Lower bounds from smaller clusters, for charges (+3, −1, −2, −1) of masses (2, 1.5, 1.5, 1)

Four point charges move in continuous three-dimensional space, with H = Σ pᵢ²/2mᵢ + Σᵢ<ⱼ qᵢqⱼ/rᵢⱼ and ħ = 1. Particles 1 to 4 have charges +3, −1, −2, −1 and masses 2, 1.5, 1.5, 1. E is the bottom of the spectrum, at zero total momentum. Labels such as 12 name groups of particles. Bound E by splitting H.

Bounds are rounded outwards (lower ones down, upper ones up). Gaps, and percentages of them, come from the printed numbers.

If H is split into pieces, E is at least the sum of their ground energies. An attraction −g/r with kinetic energy νk²/2, where the momentum k is conjugate to the separation, has the ground energy −g²/(2ν). An isolated pair has ν = 1/mᵢ + 1/mⱼ:
attracting pairs | g | ν | energy alone
12 | 3 | 7/6 | −27/7
13 | 6 | 7/6 | −108/7
14 | 3 | 1.5 | −3

Drop the repulsions (23, 24, 34) and divide each particle's kinetic energy equally among its attractions. Rounded down, the pairs get ν₁₂ = ν₁₃ = 5/6; ν₁₄ = 7/6, so E ≥ −½[9/(5/6) + 36/(5/6) + 9/(7/6)] ≥ −30.858. Better, particle 1 gives all to 13. Then ν₁₂ = 2/3; ν₁₃ = 7/6; ν₁₄ = 1, and E ≥ −½[9/(2/3) + 36/(7/6) + 9/1] ≥ −26.679.

At zero total momentum p₁ can be eliminated, and any combination Σcₙpₙ with cⱼ − cᵢ = 1 (and c₁ = 0) is conjugate to the separation of i and j. A semidefinite program picks
k₁₂ = p₂ + 0.106p₃ + 0.205p₄, ν₁₂ = 1.018
k₁₃ = 0.332p₂ + p₃ + 0.341p₄, ν₁₃ = 1.148
k₁₄ = 0.122p₂ + 0.064p₃ + p₄, ν₁₄ = 1.321
To three decimals, Σνk² is 1.164p₂² + 1.165p₃² + 1.497p₄² + 0.999p₂·p₃ + p₂·p₄ + 0.996p₃·p₄, and twice the kinetic energy is 1.167p₂² + 1.167p₃² + 1.5p₄² + p₂·p₃ + p₂·p₄ + p₃·p₄. Unrounded, the latter minus the former is positive semidefinite. So E ≥ −½[9/1.018 + 36/1.148 + 9/1.321] ≥ −23.507.

A triple can also keep part of a repulsion. Each takes a positive part of the kinetic form, which fixes its three ν (rounded here, with their shares of the isolated values; the rest of each is spent in triples that lack that pair). Its energy is at least inf (hφ)/φ for its Hamiltonian h and any φ > 0 (Barta). Here log φ is a polynomial of 255 terms in compactified distances, and Bernstein expansions verify the infimum. With optimized shares:
123: potential −2.22/r₁₂ − 4.62/r₁₃ + 2/r₂₃, with ν₁₂ = 0.5992 (51%), ν₁₃ = 0.8974 (77%), ν₂₃ = 0.6432 (48%). Its pair 13 alone would have −11.89, and the triple is above −12.0537.
124: potential −0.78/r₁₂ − 0.96/r₁₄ + 1/r₂₄, with ν₁₂ = 0.5522 (47%), ν₁₄ = 0.8365 (56%), ν₂₄ = 0.7415 (44%). Its pair 12 alone would have −0.5509, and the triple is above −0.5525.
134: potential −1.38/r₁₃ − 2.04/r₁₄ + 2/r₃₄, with ν₁₃ = 0.2691 (23%), ν₁₄ = 0.5899 (39%), ν₃₄ = 0.3868 (23%). Its pair 13 alone would have −3.538, and the triple is above −3.5718.
So E ≥ −12.0537 − 0.5525 − 3.5718 ≥ −16.178.

From above, the separately calculated fragments 123 + 4 give E ≤ −16.057, which 200 correlated Gaussians don't improve. Relative to that energy:
pieces | E ≥ | gap | seconds
pairs, equal shares | −30.858 | 92% | –
pairs, tuned shares | −26.679 | 66% | –
pairs, mixed momenta | −23.507 | 46% | 0.03
triples | −16.178 | 0.75% | 97
Thus −16.178 ≤ E ≤ −16.057, from the row for triples. Triples close 98% of the gap that pairs leave.

The rest is uncertified. The triples' own trial energies add up to −16.102, so up to about 63% of their gap comes from bounding them, and the rest from the splitting. With the repulsions dropped, the best triples would give about −23.3. The last column is the loss, relative to |E|, of the best splitting without that triple and its copies.
triple | loss without it
123 | 24%
124 | 2.8%
134 | 17%